Ground state of 22 particles with the Coulomb repulsion 1/r in a hard-walled disc

22 identical classical particles are confined to the disc ρ ≤ 1 in 2 dimensions. Each of the 231 pairs adds v = 1/r, with r the straight-line distance. Enclose the lowest energy E₀ over all configurations.

Bounds, including the cost of any other n, are rounded outwards (lower ones down, upper ones up). Gaps come from the printed bounds, and shares of the gap are rounded so that they add up.

The tangent in r² at r = 1.45 gives v ≥ 1.0344 − 0.16401r² (rounded outwards). All points lie in a ball of squared radius 1, so Σ_pairs r² ≤ 484, and E₀ ≥ 159.5. A regular 22-gon at ρ = 1 has the distances 0.285, 0.563, 0.831, 1.081, 1.31, 1.511, 1.683, 1.819, 1.919, 1.98, 2. Unrounded, they give v = 3.513, 1.775, 1.204, 0.9248, 0.7635, 0.6616, 0.5944, 0.5497, 0.5211, 0.5051, 0.5000, so E₀ ≤ 247.77.

The best of 600 numerical descents (2 mirror lines), with its particles grouped by ρ, and with distances and energies from the unrounded positions:
particles | ρ | azimuths φ (°) | nearest r | Σv within
4 | 0.438 | 10 100 190 280 | 0.56 to 0.57 | 8.736
18 | 1 | 0 20 40 60 80 100 120 140 160 180 200 220 240 260 280 300 320 340 | 0.34 to 0.35 | 155.507
Pairs between rows add 75.879. The total, verified and rounded up, gives E₀ ≤ 240.122.

Let K(x, x′) = Σ_m K_m(ρ, ρ′) cos m(φ − φ′). If each K_m is a positive semidefinite form in a few functions of ρ, then Σ_ij K, with i = j included, is a sum of squares. Subtracting it and sharing the one-body terms among the pairs gives E₀ ≥ 231 min [v − 2K(x, x′) + W(x) + W(x′)] with W = −K(x, x)/21. With functions adapted to the trial configuration above, a semidefinite program picks K at sampled positions, and the minimum is then bounded rigorously on small cells that cover all positions. Its dual, the relaxed optimum, is a pair distribution that no configuration need have. The table gives its (uncertified) particle count and mean ρ in zones cut midway between the rows above. Gaps are relative to 22a|v′(a)| = 63.8, with a = 0.345 the median nearest distance.
functions for m = 0, 1, … | relaxed optimum | lower bound | gap | seconds
3 2 1 1 1 | 0.01 at 0.36, 21.99 at 1 | 211.8 | 44% | 4.5
4 3 2 2 1 1 1 1 | 1.92 at 0.33, 20.08 at 1 | 230.14 | 16% | 4.7
6 4 4 3 3 2 2 1 1 1 1 1 | 3 at 0.38, 19 at 1 | 238.32 | 2.8% | 5.6
8 6 6 5 5 4 4 3 3 2 2 2 1 1 1 1 1 | 3.5 at 0.41, 18.5 at 1 | 240.002 | 0.19% | 11
10 8 8 7 7 6 6 6 5 5 4 4 3 3 3 2 2 2 2 1 1 1 1 1 | 3.53 at 0.41, 18.47 at 1 | 240.017 | 0.16% | 9.5

A harmonic costs nothing on a thin ring where its own sum vanishes. On the trial's largest row, the unrounded angles give Σ_ij cos m(φ − φ′) = 0, 6×10⁻⁹, 0, 0.01, 0, 3×10⁻⁷, 0, 6×10⁻⁵, 0, 0.0002, 0, 6×10⁻⁷, 0, 0.17 for m = 1 to 14. Of the best kernel's gap of 0.105 (with shares from unrounded values), 32% is the trial's Σ_ij K, led by m = 0 (30%). Passing from sampled positions to whole cells loses 26%, and the rest is pairs above the minimum.

The number n of particles with ρ < 0.71875 is 4 in the trial and 3.53 in the best kernel's relaxed optimum. Once n is fixed, pairs with two, one or no particles there can have separate minima. For n = 4 a new kernel gives 6 × 1.070254 + 72 × 1.050949 + 153 × 1.032732 ≥ 240.097. One more kernel is made for n = 0 to 3 together and one for n = 5 to 22 together (31 s in all), and each n takes the best bound from any kernel, the earlier ones included:
n | E, at least
0 to 1 | 241.180
2 | 240.742
3 | 240.130
4 | 240.097
5 | 241.019
6 | 242.350
7 to 22 | 243.746
Every ground state thus has n = 4, and any other n costs at least 0.008 more. In all, 240.097 ≤ E₀ ≤ 240.122, a gap of 0.039% against the tangent's 126%.